Free energy of the Ising model with four-spin terms on the square lattice

The infinite square lattice has a site at each integer (x,y). Bonds join sites that differ by (1,0) or (0,1). Each site has a spin + or −, and δᵢⱼ is 1 for equal spins and 0 otherwise. Likewise tᵢⱼₖₗ = 1 marks four spins whose product is +. The Boltzmann weight has a factor 2^δᵢⱼ for each bond and 2^(tᵢⱼₖₗ) for each set of four sites that form a ring of bonds. Bound κ = lim Z^(1/N), where Z sums these weights on a rectangle of N sites with free boundaries. The free energy per site is −kT ln κ.

Bounds are rounded outwards (lower ones down, upper ones up). Gaps and percentages come from the printed numbers.

Let λₙ and μₙ be the growth factors of Z per row on an open strip and on a cylinder, with rows of n sites. Building Z column by column instead uses a matrix S that is symmetric, because the weights are mirror symmetric. It is also positive semidefinite, by Schur's product theorem, since the matrix of weights along a bond of a row and that between the left and right sides of a plaquette are. Rayleigh's principle for S, with half of a strip as trial vector, gives κ^(n−m) ≥ λₙ/λₘ for any m < n, and tr Sⁿ gives κⁿ ≤ μₙ (Calkin–Wilf).

Each growth factor is the top eigenvalue of a transfer matrix T. Rows equivalent under spatial symmetry or exchanging + with − form one class. Entry (i, j) sums the weights of all rows of class j that can follow one of class i.

Strip of 1, on + alone: λ₁ = 3.
Strip of 2, on ++, +−: T = [20 4; 8 10], so λ₂ = 15 + √57 ≈ 22.550.
Cylinder of 2, joined both ways round, on ++, +−: T = [80 4; 16 20], so μ₂ = 50 + 2√241 ≈ 81.048.
Strip of 3, on +++, ++−, +−+: T = [144 48 6; 48 84 12; 24 48 36] maps (24, 14, 9) to (4182, 2436, 1572), so 2436/14 ≤ λ₃ ≤ 1572/9. Numerically, λ₃ ≈ 174.20.
Cylinder of 3, on +++, ++−: T = [576 72; 96 192], so μ₃ = 384 + 48√19 ≈ 593.23.
Strip of 4, on ++++, +++−, ++−+, ++−−, +−+−, +−−+: T = [1088 320 80 128 8 32; 320 608 80 80 20 80; 160 160 304 160 40 40; 256 160 160 544 16 16; 64 160 160 64 136 64; 128 320 80 32 32 272] maps (43, 24, 14, 21, 9, 14) to (58792, 32452, 19256, 28880, 12296, 19072), so 32452/24 ≤ λ₄ ≤ 19256/14. Numerically, λ₄ ≈ 1365.0.
Cylinder of 4, on ++++, +++−, ++−−, +−+−: T = [4352 640 256 8; 640 1376 320 40; 512 640 1120 32; 128 640 256 272] maps (94, 21, 18, 7) to (427192, 95096, 81952, 31984), so 95096/21 ≤ μ₄ ≤ 31984/7. Numerically, μ₄ ≈ 4544.0.
Strip of 5, on +++++, ++++−, +++−+, +++−−, ++−++, ++−+−, ++−−+, +−++−, +−+−+, +−−−+: T = [8448 2304 576 1536 288 96 384 96 12 192; 2304 4608 480 960 96 168 480 240 24 576; 1152 960 2160 1344 192 240 480 336 72 192; 1536 960 672 4800 384 240 672 120 24 96; 1152 384 384 1536 2112 576 576 96 48 48; 384 672 480 960 576 1152 480 240 144 96; 768 960 480 1344 288 240 2160 336 48 288; 384 960 672 480 96 240 672 1200 96 384; 192 384 576 384 192 576 384 384 528 288; 768 2304 384 384 48 96 576 384 72 2112] maps (46, 24, 14, 20, 13, 8, 12, 8, 5, 13) to (495132, 260376, 148872, 216408, 138912, 86064, 130224, 86016, 54960, 142872), so 148872/14 ≤ λ₅ ≤ 54960/5. Numerically, λ₅ ≈ 10785.
Cylinder of 5, on +++++, ++++−, +++−−, ++−+−: T = [33792 5760 3840 240; 4608 10368 4032 864; 3072 4032 11136 768; 768 3456 3072 3072] maps (228, 48, 37, 14) to (8126496, 1709568, 1316736, 497664), so 497664/14 ≤ μ₅ ≤ 8126496/228. Numerically, μ₅ ≈ 35639.

Each eigenvalue lies between a Rayleigh quotient and the largest ratio (Tv)ᵢ/vᵢ of a positive vector (Collatz–Wielandt), and what follows uses those enclosures unrounded, or the exact values. The table skips some odd n, takes the best m, and gives the least gap so far in ln κ over the estimated entropy, Δ ≈ 0.077 per site.
n | m | κ ≥ | κ ≤ | gap/Δ | time
2 | 1 | 7.5166 | 9.0027 | 234% | <0.01 s
3 | 2 | 7.7250 | 8.4025 | 109% | <0.01 s
4 | 3 | 7.8360 | 8.2104 | 61% | <0.01 s
5 | 4 | 7.9011 | 8.1356 | 38% | <0.01 s
6 | 5 | 7.9428 | 8.1025 | 26% | <0.01 s
8 | 7 | 7.9924 | 8.0779 | 14% | <0.01 s
10 | 9 | 8.0203 | 8.0704 | 8.1% | 0.02 s
12 | 11 | 8.0373 | 8.0676 | 4.9% | 0.05 s
14 | 13 | 8.0480 | 8.0664 | 3.0% | 0.2 s
16 | 15 | 8.0547 | 8.0659 | 1.8% | 1 s

The trial vector may also weight the states +, − along each side of the strip: (1, 4) lifts λ₂/λ₁ from 7.5166 to 8.0498, and (1, 3) lifts λ₄/λ₃ from 7.8360 to 8.0633.

Altogether 8.0633 ≤ κ ≤ 8.0659, so 2.08732 ≤ ln κ ≤ 2.08765. Averaging each interaction independently, like Pauling, gives κ ≈ 2 × (3/2)² × 3/2 = 6.7500, whose logarithm lies 231% of Δ below the lower bound.